Two qubits with YY coupling, and two modes with longitudinal coupling

With Pauli matrices X, Y, Z and untruncated oscillators a and b, in units of a's quantum,
H = Y₁Y₂ + a†a + b†b + 0.6(Z₁ + Z₂)(a + a†) + (0.5Z₁ + 0.25Z₂)(b + b†).
Bound the ground energy E from below, by sums of squares and by constraints on the ground state's moments.

Bounds are rounded outwards (lower ones down, upper ones up). Gaps and percentages come from the printed numbers, unless stated otherwise.

H is real and commutes with Z₁Z₂ and X₁X₂(−1)^(a†a + b†b). A Ritz state with up to 16 quanta gives E ≤ −2.17294, which is S ≈ 1.17 below the uncoupled level at −1.000. Dropping the squares A†A with A = 0.6(Z₁ + Z₂) + a and A†A with A = 0.5Z₁ + 0.25Z₂ + b leaves −1.0325 + Y₁Y₂ − 0.97Z₁Z₂, so E ≥ −3.0025, a gap of 0.71 S.

Any other squares A†A may be dropped too, if what remains acts on the qubits alone. Letting A combine a, a†, b, b† and qubit operators of the same symmetry gives −2.3753, closing 76% of that gap. Further terms in A, the best pair first, with the runners-up in brackets:
Y₁Y₂a and Y₁Y₂a†: −2.2612, 89% closed (in their place, the pair with X₁X₂a would reach about −2.2612 and that with X₁X₂b −2.3013).
X₁X₂b and X₁X₂b†: −2.2480, 91% closed (in their place, the pair with Y₁Y₂b would reach about −2.2480 and that with X₁X₂a −2.2612).

Pruned and rounded, such a certificate is H = R + Σ Qᵢⱼvᵢ†vⱼ, with Q positive semidefinite and given by its lower triangle:
v = (Z₁, Z₂, iX₁Y₂, iY₁X₂, a, a†, b, b†, Y₁Y₂a, Y₁Y₂a†),
Q = [0.566; 0.181, 0.384; −0.224, −0.059, 0.359; −0.075, −0.175, 0.084, 0.335; 0.243, 0.262, −0.039, −0.033, 0.478; 0.038, 0.029, −0.042, −0.035, −0.01, 0.027; 0.453, 0.213, −0.049, −0.042, −0.026, −0.001, 0.972; 0.047, 0.037, −0.049, −0.042, 0.001, 0.026, 0, 0.028; −0.049, −0.039, 0.265, 0.263, 0.034, −0.007, 0.034, −0.016, 0.45; −0.046, −0.037, 0.054, 0.046, 0.007, −0.034, 0.016, −0.034, 0.01, 0.045].
Expanding reproduces H's terms with oscillators, for example:
Z₁a: 0.243 + 0.038 + 0.265 + 0.054 = 0.6
Z₂a: 0.262 + 0.029 + 0.263 + 0.046 = 0.6
Z₁b: 0.453 + 0.047 = 0.5
Z₂b: 0.213 + 0.037 = 0.25
a†a: 0.478 + 0.027 + 0.45 + 0.045 = 1
b†b: 0.972 + 0.028 = 1
iX₁Y₂a: 0.049 − 0.046 + 0.039 − 0.042 = 0
iY₁X₂a: 0.039 − 0.037 + 0.033 − 0.035 = 0
iX₁Y₂b: 0.049 − 0.049 = 0
iY₁X₂b: 0.042 − 0.042 = 0
What remains is R = −1.744 + 0.268X₁X₂ + 0.27Y₁Y₂ − 0.53Z₁Z₂, whose lowest eigenvalue gives E ≥ −2.276. This short version closes 88% of the first gap.

Allowing every A that is linear in the oscillators is the same as minimizing ⟨H⟩ over moments of degree 2 with all ⟨A†A⟩ ≥ 0, and gives −2.2480. An eigenstate also has ⟨[H, O]⟩ = 0, which that optimum violates. Of the most violated cases, these four gain most, with shares from unrounded bounds:
[H, Z₁a] = −0.6 − 0.6Z₁Z₂ − Z₁a + 2iX₁Y₂a has the mean 0.15. Imposed alone, it closes 24% of what is left.
[H, Z₂a] = −0.6 − 0.6Z₁Z₂ − Z₂a + 2iY₁X₂a has the mean 0.15. Imposed alone, it closes 24% of what is left.
[H, Z₁b] = −0.5 − 0.25Z₁Z₂ − Z₁b + 2iX₁Y₂b has the mean 0.095. Imposed alone, it closes 7.0% of what is left.
[H, Z₂b] = −0.25 − 0.5Z₁Z₂ − Z₂b + 2iY₁X₂b has the mean 0.095. Imposed alone, it closes 7.0% of what is left.
A ground state has ⟨O†[H, O]⟩ ≥ 0 as well, since O cannot lower its energy. The cases that limit the fourth moments are
O = a²: ⟨1.2(Z₁a†²a + Z₂a†²a) + 2a†²a²⟩ ≤ 0.
O = ab: ⟨0.5Z₁a†b†a + 0.25Z₂a†b†a + 0.6(Z₁a†b†b + Z₂a†b†b) + 2a†b†ab⟩ ≤ 0.
O = b²: ⟨Z₁b†²b + 0.5Z₂b†²b + 2b†²b²⟩ ≤ 0.

In the table O runs over the products whose commutator fits the degree, and ⟨Oᵢ†[H, Oⱼ]⟩ is a positive matrix.
constraints | moments | lower bound | gap/S | time
degree 2: squares | 35 | −2.2480 | 0.064 | 10 ms
and [H, O] | 35 | −2.1833 | 0.0089 | 20 ms
and O†[H, O] | 35 | −2.1833 | 0.0089 | 40 ms
degree 4: squares alone | 151 | −2.2480 | 0.064 | 0.1 s
and O†[H, O] for O = a², ab, b² | 151 | −2.1886 | 0.013 | 90 ms
and [H, O] | 151 | −2.1764 | 0.0030 | 0.1 s
and O†[H, O] | 151 | −2.1742 | 0.0011 | 0.3 s
Squares of degree 4 alone gain nothing, as their quartic terms cannot cancel. The solver's residuals are bounded with the ground state's ‖aᵏψ‖ ≤ 1.2ᵏ and ‖bᵏψ‖ ≤ 0.75ᵏ, which follow from taking those powers for O. Maximizing ⟨H⟩ under the last row's constraints gives E ≤ −2.152 with no trial state.

With ⟨H⟩ held below the Ritz bound, the sixth row encloses these moments of the equal mixture of ground states:
moment | first row's optimum (uncertified) | proved
⟨Y₁Y₂⟩ | −0.367 | [−0.36, −0.32]
⟨Z₁a⟩ | −1.058 | [−1.05, −0.99]
⟨Z₂a⟩ | −1.058 | [−1.05, −0.99]
⟨Z₁b⟩ | −0.662 | [−0.66, −0.62]
⟨Z₂b⟩ | −0.662 | [−0.66, −0.62]
⟨a²⟩ | 1.270 | [1.19, 1.26]
⟨a†a⟩ | 1.188 | [1.09, 1.18]
⟨b†b⟩ | 0.464 | [0.42, 0.46]